Testing a local energy with a kink for a quartic-plus-sextic potential on the line

(a) A particle on the line has H = −d²/dx² + V with V = x⁶/2 − x⁴ (ħ²/2m = 1). E₀ is its lowest energy. It is claimed that ξ = exp(2|x| − 34x²/25) has Hξ/ξ ≥ C = −32/25 for x ≠ 0, and hence that E₀ ≥ C. Check the argument and its conclusion.
(b) As in (a), with V = x⁶/2 − 2x⁴, ξ = exp(2|x| − 3x²/4) and C = −7/2.

Bounds are rounded outwards (lower ones down, upper ones up). Gaps and percentages come from the rounded numbers as printed.

(a) The ground state has no node, so work among even states. By symmetry all formulas are written for x > 0.

With W = −ξ′/ξ = 68x/25 − 2 and U = V + W′ − W²,
  W′ = 68/25 and W² = 4624x²/625 − 272x/25 + 4
  U = x⁶/2 − x⁴ − 4624x²/625 + 272x/25 − 32/25
  U + 32/25 = x⁶/2 − x⁴ − 4624x²/625 + 272x/25 = x²(x − 3/2)²(x²/2 + 3x/2 + 19/8) + (15/4)x(x − 17/10)² + 157x²/20000 + 17x/400 ≥ 0
so the premise is right. But W jumps from 2 to −2 at the origin, which adds −4δ(x) to U. The argument proves only H + 4δ(x) ≥ −32/25.

For real W(x), integrating ‖ψ′ + Wψ‖² by parts gives H = A†A + U, with A = d/dx + W and U = V + W′ − W² (W(0) = 0 leaves no boundary term). As A†A ≥ 0, E₀ ≥ inf U, and a number lies under U if the difference can be written with no negative term. With W = ax², U = x⁶/2 − (a² + 1)x⁴ + 2ax, and inf U is largest near a = 0.680. For W = x²/2,
  W′ = x and W² = x⁴/4
  U = x⁶/2 − 5x⁴/4 + x
  U = x(x − 5/4)²(x³/2 + 768x²/625 + 128x/125 + 16/25) + 53x⁵/2500 + 67x⁴/4000 ≥ 0
so E₀ ≥ 0. That exceeds C, so the conclusion happens to be true.

Upper bound. The mean energy of any trial state is at least E₀. The state ψ = e^(−ax²/2) has ⟨xⁿ⁺²⟩/⟨xⁿ⟩ = (n + 1)/(2a), and kinetic energy a/2. So ⟨H⟩ = a/2 + 15/(16a³) − 3/(4a²), which has a minimum near a = 1.20, and a = 1 gives E₀ ≤ 1/2 + 15/16 − 3/4 = 11/16 < 0.69.

A more flexible state does better. Take ψ = (1 + x²)φ with φ = e^(−x²), so that ψ′/φ = −2x³. Averaging over the normalized φ², ⟨xⁿ⁺²⟩/⟨xⁿ⟩ = (n + 1)/4, so ⟨x²⟩ = 1/4, ⟨x⁴⟩ = 3/16, ⟨x⁶⟩ = 15/64 and ⟨x¹⁰⟩ = 945/1024. Then
  norm = ⟨x⁴ + 2x² + 1⟩ = 3/16 + 1/2 + 1 = 27/16
  kinetic = ⟨4x⁶⟩ = 15/16
  potential = ⟨x¹⁰/2 − 3x⁶/2 − x⁴⟩ = 945/2048 − 45/128 − 3/16 = −159/2048
and E₀ ≤ (15/16 − 159/2048)/(27/16) = 587/1152 < 0.51.

So 0.00 ≤ E₀ ≤ 0.51, a gap of 48% of the zero-point energy (1.07). Numerically (uncertified) E₀ ≈ 0.476. On the same scale the lower bound misses it by 44%, and the upper bounds 0.69 and 0.51 by 20% and 3.2%. C = −1.28 lies below the numerical E₀ by 164% of that scale.

(b) With W = −ξ′/ξ = 3x/2 − 2 and U = V + W′ − W²,
  W′ = 3/2 and W² = 9x²/4 − 6x + 4
  U = x⁶/2 − 2x⁴ − 9x²/4 + 6x − 5/2
  U + 7/2 = x⁶/2 − 2x⁴ − 9x²/4 + 6x + 1 = (x − 5/3)²(x⁴/2 + 5x³/3 + 13x²/6 + 324x/125 + 9/25) + 2x³/3375 + 31x²/2700 ≥ 0
so the premise is right. But W jumps from 2 to −2 at the origin, which adds −4δ(x) to U. The argument proves only H + 4δ(x) ≥ −7/2.

With W = bx³ + ax, U = (1/2 − b²)x⁶ − (2ab + 2)x⁴ + (3b − a²)x² + a, and inf U is largest near a = −1.30 and b = 0.675. For W = 2x³/3 − 4x/3,
  W′ = 2x² − 4/3 and W² = 4x⁶/9 − 16x⁴/9 + 16x²/9
  U = x⁶/18 − 2x⁴/9 + 2x²/9 − 4/3
  U + 4/3 = x⁶/18 − 2x⁴/9 + 2x²/9 = (1/18)x²(x² − 2)² ≥ 0
so E₀ ≥ −4/3 > −1.34. That exceeds C, so the conclusion happens to be true.

Upper bound. The state ψ = e^(−ax²/2) has ⟨xⁿ⁺²⟩/⟨xⁿ⟩ = (n + 1)/(2a), and kinetic energy a/2. So ⟨H⟩ = a/2 + 15/(16a³) − 3/(2a²), which has a minimum near a = 0.850, and a = 1 gives E₀ ≤ 1/2 + 15/16 − 3/2 = −1/16 < −0.06.

A more flexible state does better. Take ψ = (1 + 5x²/2)φ with φ = e^(−3x²/4), so that ψ′/φ = 7x/2 − 15x³/4. Averaging over the normalized φ², ⟨xⁿ⁺²⟩/⟨xⁿ⟩ = (n + 1)/3, so ⟨x²⟩ = 1/3, ⟨x⁴⟩ = 1/3, ⟨x⁶⟩ = 5/9, ⟨x⁸⟩ = 35/27 and ⟨x¹⁰⟩ = 35/9. Then
  norm = ⟨25x⁴/4 + 5x² + 1⟩ = 25/12 + 5/3 + 1 = 19/4
  kinetic = ⟨225x⁶/16 − 105x⁴/4 + 49x²/4⟩ = 125/16 − 35/4 + 49/12 = 151/48
  potential = ⟨25x¹⁰/8 − 10x⁸ − 19x⁶/2 − 2x⁴⟩ = 875/72 − 350/27 − 95/18 − 2/3 = −1459/216
and E₀ ≤ (151/48 − 1459/216)/(19/4) = −1559/2052 < −0.75.

So −1.34 ≤ E₀ ≤ −0.75, a gap of 17% of the zero-point energy (3.52). Numerically (uncertified) E₀ ≈ −1.217. On the same scale the lower bound misses it by 3.5%, and the upper bounds −0.06 and −0.75 by 33% and 13%. C = −3.5 lies below the numerical E₀ by 65% of that scale.